# Selected configuration interaction with a rigorous bound on everything left out: one C–N π bond and two N–H σ bonds of the cation C=[C+]N

The cation C₂H₄N⁺ (SMILES C=[C+]N, with its heavy atoms numbered from the left). Bond lengths in Å: C2–N 1.25; N–H6, N–H7 1.02. We keep 6 electrons in 6 delocalized RHF/cc-pVDZ orbitals, named by their main parts, and freeze the other 16. Filled in the mean field: 1 = σ(N–H6) + σ(N–H7), 2 = σ(N–H6) − σ(N–H7), 3 = π(C2–N). Empty: 4 = π*(C2–N), 5 = σ*(N–H6) + σ*(N–H7), 6 = σ*(N–H6) − σ*(N–H7). The exchange integrals (pq|pq) listed below are rounded up, to keep the repulsion positive.

H = Σ h_pq E_pq + ½ Σ (pq|rs) (E_pq E_rs − δ_qr E_ps), where E_pq = a†_p↑ a_q↑ + a†_p↓ a_q↓. It is defined by these rounded integrals, in units of 5 millihartree, with h_pq = h_qp and (pq|rs) = (qp|rs) = (rs|pq). Any others are zero.
h11 = −807, h22 = −731, h33 = −664, h44 = −464, h55 = −524, h66 = −530, h15 = −104, h26 = −97, h34 = 112
(11|11) = 143, (11|22) = 123, (11|33) = 104, (11|44) = 77, (11|55) = 116, (11|66) = 113, (22|22) = 122, (22|33) = 101, (22|44) = 77, (22|55) = 105, (22|66) = 113, (33|33) = 114, (33|44) = 95, (33|55) = 86, (33|66) = 94, (44|44) = 111, (44|55) = 66, (44|66) = 72, (55|55) = 106, (55|66) = 103, (66|66) = 112
(12|12) = 29, (13|13) = 11, (14|14) = 6, (15|15) = 24, (16|16) = 10, (23|23) = 5, (24|24) = 2, (25|25) = 14, (26|26) = 26, (34|34) = 24, (35|35) = 5, (36|36) = 3, (45|45) = 3, (46|46) = 2, (56|56) = 27
(11|15) = 27, (11|26) = 15, (11|34) = −29, (22|15) = 15, (22|26) = 18, (22|34) = −23, (33|15) = 22, (33|26) = 24, (33|34) = −18, (44|15) = 14, (44|26) = 17, (44|34) = 8, (55|15) = 13, (55|26) = 4, (55|34) = −22, (66|15) = 11, (66|26) = 13, (66|34) = −22
(12|16) = −3, (12|25) = −9, (12|56) = 23, (13|14) = −7, (13|35) = 6, (13|45) = −5, (14|35) = −4, (14|45) = 3, (15|26) = 18, (15|34) = −11, (16|25) = 10, (16|56) = −8, (23|24) = −2, (23|36) = 3, (23|46) = −2, (24|36) = −1, (24|46) = 1, (25|56) = −14, (26|34) = −8, (35|45) = −3, (36|46) = −2

Proved bounds are rounded outwards, and the gaps between them come from the printed numbers. Means, estimates and other approximate numbers below are rounded one at a time, so a list of them can miss its exact total in the last digit, and one that shows as zero may just be small.

Let E be the lowest energy of 6 electrons with total spin 0. Diagonalizing H among a few configurations gives an upper bound, and second-order perturbation theory estimates what the others add. The aim is to turn that estimate into a lower bound, without using any matrix element between two of the others. Write n1 = E_11, T12 = E_12 + E_21 and so on.

## A cheap bound that depends only on the occupations

Let δn = n − (2, 2, 2, 0, 0, 0), and let X_pq be δn_p for p = q and T_pq for p < q. Let W = ½ Σ (pq|rs) X_pq X_rs, summed over p ≤ q and r ≤ s. Then H − W is a one-electron operator, which is h plus the mean field's Hartree potential, less its Hartree energy and the self-interaction ½ Σ (pr|rq) E_pq:
H − W = −2917 − 178.5 δn1 − 138 δn2 − 107 δn3 − 40 δn4 + 0.5 δn5 + 20 δn6 + 8 T15 + 8 T26 − 16 T34
Completing the square on each T in W leaves a screened repulsion between the δn alone. Rounded, with its diagonal lowered until an exact Cholesky factorization shows that W − W′ is a sum of squares, it is
W′ = 47.5 δn1² + 47 δn2² + 42.5 δn3² + 44 δn4² + 41 δn5² + 44.5 δn6² + 95 δn1 δn2 + 75 δn1 δn3 + 76 δn1 δn4 + 85 δn1 δn5 + 88 δn1 δn6 + 76 δn2 δn3 + 77 δn2 δn4 + 86 δn2 δn5 + 89 δn2 δn6 + 84 δn3 δn4 + 71 δn3 δn5 + 74 δn3 δn6 + 73 δn4 δn5 + 76 δn4 δn6 + 85 δn5 δn6
Squaring a_p ± a_q and its adjoint shows that ±T_pq is at most n_p + n_q, at most 4 − n_p − n_q, and so at most 2. Bound each T in H − W by the first of these if the mean field puts fewer than two electrons in p and q, by the second if it puts more, and otherwise by 2. Then H ≥ M, where
M = −2981 − 178.5 δn1 − 138 δn2 − 107 δn3 − 40 δn4 + 0.5 δn5 + 20 δn6 + W′

From here on, write the occupations in a row, and measure energies from that of the mean-field determinant 222000, which is −2803. M is −178 there, so it is a poor bound by itself. But it is positive for most occupations, and only nine of the 141 ways to occupy the orbitals with this spin have M ≤ 0:
222000: −178, 221100: −108.5, 221010: −58, 221001: −38, 220200: −34, 212100: −66, 212010: −37.5, 212001: −17.5, 122100: −24

## Completing the square on the coupling

Let P project on some chosen occupations, with all their spin couplings, and Q on the rest. Take an energy L below the M of all the rest, and let D = Q (M − L) Q and C = Q H P. Then
H − L = (D + C)† D⁻¹ (D + C) + Q (H − M) Q + [P (H − L) P − C† D⁻¹ C].
The first two terms are nonnegative, so E ≥ L whenever the small matrix in brackets is. That matrix is second-order perturbation theory, with M in its denominators in place of the true energies. In each round below, the matrix in brackets was checked to be positive in exact arithmetic, and the upper bound, which is the lowest eigenvalue of PHP rounded up, was checked too. We stop if the two bounds differ by less than 1 millihartree plus 12% of the upper bound's size. Start with P as the occupations just listed.

## Round 1

P has nine states. The upper bound is −3.00, and the highest L that works is −23.03. The lowest eigenvector x of the matrix in brackets has its main weights of about 0.99 on 222000.
For the main occupations outside P, the table shows the length v of the part of Hx that has them, the mean energy H̄ of that part, and how much it lowers the energy of x in perturbation theory and in the bound. The table has up to ten of them, those for which its last column is largest.

| occupations | v | H̄ | M | v²/(H̄ − L) | v²/(M − L) |
| --- | --- | --- | --- | --- | --- |
| 220020 | 4.36 | 292.0 | 87 | 0.06 | 0.17 |
| 211101 | 14.49 | 315.4 | 53 | 0.62 | 2.76 |
| 202020 | 14.12 | 320.0 | 107 | 0.58 | 1.53 |
| 202002 | 25.90 | 366.0 | 148 | 1.72 | 3.92 |
| 122010 | 1.43 | 229.0 | 4.5 | 0.01 | 0.07 |
| 121110 | 18.74 | 334.6 | 75 | 0.98 | 3.58 |
| 112011 | 31.06 | 445.4 | 171 | 2.06 | 4.97 |
| 022200 | 5.66 | 462.0 | 161 | 0.07 | 0.17 |
| 022020 | 23.82 | 427.0 | 194 | 1.26 | 2.61 |
| 022002 | 9.88 | 465.0 | 235 | 0.20 | 0.38 |

Summed over everything outside P, with unrounded values, the energy of x is lowered by about 7.66 in perturbation theory and by 20.39 in the bound.
In the table, the difference is largest for 211101, 202020, 202002, 121110, 112011 and 022020, so move those into P.

## Round 2

P has 18 states. The upper bound is −10.25, and the highest L that works is −11.80. The lowest eigenvector x of the matrix in brackets has its main weights of about 0.96 on 222000.

| occupations | v | H̄ | M | v²/(H̄ − L) | v²/(M − L) |
| --- | --- | --- | --- | --- | --- |
| 220020 | 4.12 | 292.0 | 87 | 0.06 | 0.17 |
| 210201 | 3.50 | 416.0 | 128.5 | 0.03 | 0.09 |
| 200202 | 5.21 | 579.0 | 296 | 0.05 | 0.09 |
| 122010 | 2.20 | 229.0 | 4.5 | 0.02 | 0.30 |
| 120210 | 3.49 | 449.0 | 150.5 | 0.03 | 0.08 |
| 110211 | 6.81 | 667.1 | 319 | 0.07 | 0.14 |
| 022200 | 5.22 | 462.0 | 161 | 0.06 | 0.16 |
| 022002 | 9.64 | 465.0 | 235 | 0.19 | 0.38 |
| 020220 | 5.27 | 658.0 | 342 | 0.04 | 0.08 |
| 002022 | 6.02 | 761.0 | 544 | 0.05 | 0.07 |

Summed over everything outside P, with unrounded values, the energy of x is lowered by about 0.71 in perturbation theory and by 1.77 in the bound.
In the table, the difference is largest for 220020, 210201, 122010, 110211, 022200 and 022002, so move those into P.

## Round 3

P has 25 states. The upper bound is −10.63, and the highest L that works is −11.09. The lowest eigenvector x of the matrix in brackets has its main weights of about 0.96 on 222000.

Summed over everything outside P, with unrounded values, the energy of x is lowered by about 0.25 in perturbation theory and by 0.47 in the bound.
The two bounds are now close, so stop here.

## Result

So −2814.09 ≤ E ≤ −2813.63 is proved for this Hamiltonian. The window is 0.46 wide (about 2.3 millihartree), against the 10.63 by which the upper bound lies below the mean-field determinant. Diagonalizing in floating point gives E ≈ −2813.86, which isn't part of the proof.

# The same method for 6 electrons in 5 orbitals of diaziridine with its C–H5 bond stretched to 2.00 Å

Diaziridine (CH₄N₂, SMILES C1NN1, with its heavy atoms numbered from the left), with its C–H5 bond stretched from 1.09 to 2.00 Å. Bond lengths in Å: C–N2 1.43. We keep 6 electrons in 5 localized RHF/def2-SVP orbitals, and freeze the other 18. Filled in the mean field: 1 = σ(C–N2), 2 = sp(N2), 3 = σ(C–H5). Empty: 4 = σ*(C–H5), 5 = σ*(C–N2). The exchange integrals (pq|pq) listed below are rounded up, to keep the repulsion positive.

H = Σ h_pq E_pq + ½ Σ (pq|rs) (E_pq E_rs − δ_qr E_ps), where E_pq = a†_p↑ a_q↑ + a†_p↓ a_q↓. It is defined by these rounded integrals, in millihartree, with h_pq = h_qp and (pq|rs) = (qp|rs) = (rs|pq). Any others are zero.
h11 = −3137, h22 = −2733, h33 = −1935, h44 = −1826, h55 = −2203, h12 = −155, h13 = −34, h14 = 35, h15 = 180, h23 = 96, h24 = −54, h25 = 101, h34 = −320, h35 = −87, h45 = −72
(11|11) = 725, (11|22) = 510, (11|33) = 315, (11|44) = 363, (11|55) = 652, (22|22) = 753, (22|33) = 212, (22|44) = 245, (22|55) = 500, (33|33) = 470, (33|44) = 467, (33|55) = 330, (44|44) = 502, (44|55) = 385, (55|55) = 644
(12|12) = 35, (13|13) = 11, (14|14) = 16, (15|15) = 166, (23|23) = 3, (24|24) = 12, (25|25) = 36, (34|34) = 160, (35|35) = 16, (45|45) = 23
(11|12) = 26, (11|13) = 6, (11|14) = −16, (11|15) = −38, (11|23) = −23, (11|24) = 11, (11|25) = −43, (11|34) = 113, (11|35) = 32, (11|45) = 15, (22|12) = 31, (22|13) = −12, (22|14) = −25, (22|15) = −142, (22|23) = −9, (22|24) = 62, (22|34) = 55, (22|35) = 23, (22|45) = 15, (33|12) = −7, (33|13) = 13, (33|14) = 23, (33|15) = 62, (33|24) = −26, (33|25) = −18, (33|34) = −6, (33|35) = −1, (33|45) = 1, (44|12) = −7, (44|13) = 12, (44|14) = 19, (44|15) = 74, (44|23) = −3, (44|24) = −25, (44|25) = −21, (44|34) = 19, (44|35) = −1, (44|45) = −4, (55|12) = 15, (55|13) = 5, (55|14) = −15, (55|15) = −16, (55|23) = −19, (55|24) = 12, (55|25) = −32, (55|34) = 126, (55|35) = 21, (55|45) = 4
(12|13) = −7, (12|14) = −6, (12|15) = −19, (12|23) = −3, (12|24) = 1, (12|25) = −27, (12|34) = −2, (12|35) = −2, (12|45) = −7, (13|14) = 11, (13|15) = 17, (13|23) = −2, (13|24) = −4, (13|25) = −1, (13|34) = 14, (13|35) = 9, (13|45) = 11, (14|15) = 17, (14|23) = −1, (14|24) = −6, (14|25) = −3, (14|34) = −1, (14|35) = 9, (14|45) = 13, (15|23) = −3, (15|24) = −26, (15|25) = −6, (15|34) = 40, (15|35) = −7, (15|45) = −14, (23|25) = 5, (23|34) = −17, (23|35) = −3, (23|45) = −1, (24|25) = 6, (24|34) = 3, (24|35) = 1, (25|34) = −10, (25|35) = −3, (25|45) = 2, (34|35) = 5, (34|45) = −6, (35|45) = 17

Let E be the lowest energy of 6 electrons with total spin 0.

## A cheap bound that depends only on the occupations

Let δn = n − (2, 2, 2, 0, 0), and let X_pq be δn_p for p = q and T_pq for p < q. Let W = ½ Σ (pq|rs) X_pq X_rs, summed over p ≤ q and r ≤ s. Then H − W is a one-electron operator, which is h plus the mean field's Hartree potential, less its Hartree energy and the self-interaction ½ Σ (pr|rq) E_pq:
H − W = −10018 − 513.5 δn1 − 202.5 δn2 − 271 δn3 − 32.5 δn4 + 318.5 δn5 − 76.5 T12 − 24 T13 − 3 T14 − 26.5 T15 + 40 T23 + 32 T24 + 6 T25 − 16.5 T34 + 3 T35 − 24 T45
Completing the square on each T in W leaves a screened repulsion between the δn alone. Rounded, with its diagonal lowered until an exact Cholesky factorization shows that W − W′ is a sum of squares, it is
W′ = 201 δn1² + 186.5 δn2² + 193.5 δn3² + 207.5 δn4² + 218 δn5² + 364 δn1 δn2 + 372 δn1 δn3 + 393 δn1 δn4 + 415 δn1 δn5 + 354 δn2 δn3 + 376 δn2 δn4 + 368 δn2 δn5 + 388 δn3 δn4 + 370 δn3 δn5 + 393 δn4 δn5
Squaring a_p ± a_q and its adjoint shows that ±T_pq is at most n_p + n_q, at most 4 − n_p − n_q, and so at most 2. Bound each T in H − W by the first of these if the mean field puts fewer than two electrons in p and q, by the second if it puts more, and otherwise by 2. Then H ≥ M, where
M = −10192 − 413 δn1 − 86 δn2 − 207 δn3 − 56.5 δn4 + 294.5 δn5 + W′

From here on, write the occupations in a row, and measure energies from that of the mean-field determinant 22200, which is −9612. M is −580 there, so it is a poor bound by itself. But it is positive for most occupations, and only twelve of the 45 ways to occupy the orbitals with this spin have M ≤ 0:
22200: −580, 22110: −416.5, 22101: −37, 22020: −227, 21210: −532.5, 21201: −163, 21120: −364, 20220: −449, 20211: −93.5, 12210: −208, 12120: −38.5, 11220: −150.5

## Completing the square on the coupling

In each round below, the matrix in brackets was checked to be positive in exact arithmetic, and the upper bound, which is the lowest eigenvalue of PHP rounded up, was checked too. Start with P as the occupations just listed.

## Round 1

P has twelve states. The upper bound is −44.6, and the highest L that works is −112.3. The lowest eigenvector x of the matrix in brackets has its main weights of about 0.86 on 22200, 0.05 on 22020 and 0.07 on 21210.

| occupations | v | H̄ | M | v²/(H̄ − L) | v²/(M − L) |
| --- | --- | --- | --- | --- | --- |
| 22011 | 18.7 | 989 | 148.5 | 0.3 | 1.3 |
| 21111 | 22.3 | 874 | 1.5 | 0.5 | 4.4 |
| 20202 | 37.1 | 1703 | 327 | 0.8 | 3.1 |
| 12111 | 54.7 | 1412 | 297 | 2.0 | 7.3 |
| 11211 | 129.9 | 1540 | 175 | 10.2 | 58.7 |
| 11121 | 46.3 | 1802 | 345.5 | 1.1 | 4.7 |
| 02220 | 20.5 | 1695 | 195 | 0.2 | 1.4 |
| 02202 | 153.6 | 1795 | 851 | 12.4 | 24.5 |
| 02022 | 37.2 | 2365 | 1212 | 0.6 | 1.0 |
| 01212 | 43.8 | 2342 | 890.5 | 0.8 | 1.9 |

Summed over everything outside P, with unrounded values, the energy of x is lowered by about 29.8 in perturbation theory and by 111.8 in the bound.
In the table, the difference is largest for 11211 and 02202, so move those into P.

## Round 2

P has 15 states. The upper bound is −59.7, and the highest L that works is −81.0. The lowest eigenvector x of the matrix in brackets has its main weights of about 0.92 on 22200 and 0.06 on 22020.

| occupations | v | H̄ | M | v²/(H̄ − L) | v²/(M − L) |
| --- | --- | --- | --- | --- | --- |
| 22011 | 20.9 | 989 | 148.5 | 0.4 | 1.9 |
| 21111 | 17.5 | 1102 | 1.5 | 0.3 | 3.7 |
| 20202 | 33.8 | 1703 | 327 | 0.6 | 2.8 |
| 12111 | 48.2 | 1363 | 297 | 1.6 | 6.1 |
| 11202 | 27.7 | 1555 | 565.5 | 0.5 | 1.2 |
| 11121 | 17.1 | 1800 | 345.5 | 0.2 | 0.7 |
| 10221 | 15.6 | 2808 | 254.5 | 0.1 | 0.7 |
| 02220 | 14.2 | 1695 | 195 | 0.1 | 0.7 |
| 02211 | 33.0 | 1580 | 490.5 | 0.7 | 1.9 |
| 02022 | 55.7 | 2365 | 1212 | 1.3 | 2.4 |

Summed over everything outside P, with unrounded values, the energy of x is lowered by about 6.0 in perturbation theory and by 23.3 in the bound.
In the table, the difference is largest for 22011, 21111, 20202, 12111, 02211 and 02022, so move those into P.

## Round 3

P has 23 states. The upper bound is −64.5, and the highest L that works is −68.8. The lowest eigenvector x of the matrix in brackets has its main weights of about 0.91 on 22200 and 0.07 on 22020.

Summed over everything outside P, with unrounded values, the energy of x is lowered by about 1.4 in perturbation theory and by 5.5 in the bound.
The two bounds are now close, so stop here.

## Result

So −9680.8 ≤ E ≤ −9676.5 is proved for this Hamiltonian. The window is 4.3 millihartree wide, against the 64.5 by which the upper bound lies below the mean-field determinant. Diagonalizing in floating point gives E ≈ −9677.6, which isn't part of the proof.